The head of the 2 ← 0 band of ¹²¹Sb¹H

For the ³Σ⁻ state of ¹²¹Sb¹H, with electron spin ignored, let ρ = r/(1.724 Å) > 0 be the scaled bond length and z = 1 − 1/ρ. At rotational quantum number J, in cm⁻¹,

H_J = 5.675(−d²/dρ² + J(J + 1)/ρ²) + V, V = 164200z² − 77000z³ − 204000z⁴ − 194000z⁵ + 1100000z⁶.

The constant B = 5.675 belongs to the reduced mass 0.99949 u. V was fitted to CCSD(T)/def2-TZVPP energies from 1.38 to 2.42 Å (rms error 10 cm⁻¹ about its unrounded minimum) and made to keep a single well outside that range; the rounded numbers define H_J.

Its eigenvalues are E(v, J), v = 0, 1, …. The R branch has lines R(J) = E(2, J + 1) − E(0, J). Find a J at which they stop rising and turn back, and prove it. All claims are about this model, not about experiment.

Bounds, including derived ones, are rounded outwards (lower ones down, upper ones up). Widths come from the rounded bounds, not all of which are printed.

An uncertified grid solution has rotational constants B₀ = 5.6001 and B₂ = 5.2917. With m = J + 1 the lines are then near 3638.18 + 10.8918m − 0.3084m², highest at J ≈ 16.7. The centrifugal term −4Dm³, with D = 5.675²/164200 = 0.000196, moves this to 15.6, and the grid's own lines peak at J = 16. A proof needs opposite signs for

R(16) − R(15) = E(2, 17) − E(2, 16) − E(0, 16) + E(0, 15),
R(17) − R(16) = E(2, 18) − E(2, 17) − E(0, 17) + E(0, 16).

Upper bounds alone decide neither. Sharp lower bounds up to v = 2 need a rough one on v = 3. Sturm's theorem gives V ≥ 114900(z + 0.001)² − 1 on z < 1. This Kratzer potential has the exact levels 114900·1.001²·(1 − g/n²) − 1, with g = 114900/5.675 = 20246.6960 and n = v + ½ + √(g + (J + ½)²). Hence E(3, 15) ≥ 6715 (n = 146.632617), E(3, 16) ≥ 6881 (n = 146.744358), E(3, 17) ≥ 7055 (n = 146.862987) and E(3, 18) ≥ 7240 (n = 146.988487).

At J = 17, the 3 functions ρ^(164.9 + k) exp(−159ρ), k = 0, 1, 2, have Ritz values θ = 2650.96, 4461.11, 6196.89, rounded up. The residuals (H − θᵢ)φᵢ of the Ritz vectors have the Gram matrix

G ≈ [1343.9, −445.11, 87.001; −445.11, 5932.6, −2071.3; 87.001, −2071.3, 13143].

The distances to 7055 are d = 4404.0, 2593.9, 858.12. Lehmann's lower bounds are the eigenvalues of the matrix form of Temple's formula,

θᵢδᵢⱼ − Gᵢⱼ/√(dᵢdⱼ) ≈ [2650.65, 0.13, −0.04; 0.13, 4458.82, 1.39; −0.04, 1.39, 6181.57],

namely E(0, 17) ≥ 2650.64, E(1, 17) ≥ 4458.82 and E(2, 17) ≥ 6181.56.

The table's first two rows take their upper bounds from ρ^164.9 to ρ^166.9, times exp(−159ρ), and each later row adds one power at either end. Widths of enclosures are relative to 2B = 11.35, the spacing of lines near the band's origin. Bounds that are not printed are kept to 6 decimals. Lehmann's times leave out optimizing the Kratzer potential and the exponents.

lower bounds | width of E(0, 17) | width of E(2, 17) | R(16) − R(15) | R(17) − R(16) | time
Kratzer | 1320% | 5530% | [−778, 780] | [−776, 778] | 200 ms
Lehmann, 3 functions | 2.8% | 135% | [−17, 17] | [−18, 16] | 20 ms
Lehmann, 5 functions | 0.0015% | 125% | [−15, 15] | [−15, 14] | 30 ms
Lehmann, 7 functions | 0.00053% | 0.19% | [0.003, 0.040] | [−0.715, −0.659] | 30 ms
Lehmann, 9 functions | 1.8×10⁻⁵% | 0.088% | [0.014, 0.034] | [−0.693, −0.672] | 40 ms
Lehmann, 11 functions | 8.8×10⁻⁶% | 0.00084% | [0.02401, 0.02424] | [−0.68234, −0.68216] | 50 ms
Lehmann, 13 functions | 8.8×10⁻⁶% | 6.2×10⁻⁵% | [0.024105, 0.024120] | [−0.682272, −0.682255] | 60 ms

Both signs are first decided with 7 functions. The last row gives

J | E(0, J) | E(2, J + 1) | R(J)
15 | [2288.156390, 2288.156391] | [6018.265977, 6018.265983] | [3730.109586, 3730.109593]
16 | [2464.157333, 2464.157334] | [6194.291032, 6194.291039] | [3730.133698, 3730.133706]
17 | [2650.721163, 2650.721164] | [6380.172598, 6380.172606] | [3729.451434, 3729.451443]

So the R branch of ¹²¹Sb¹H turns back at J = 16, about 92.0 cm⁻¹ above the band's origin. The rigid estimate 16.7 is 1 line too late, and the corrected one, 15.6, names the right line.

Gaps and ratios use the printed bounds unless stated. Intermediate decimals and uncertified values are each rounded from full precision.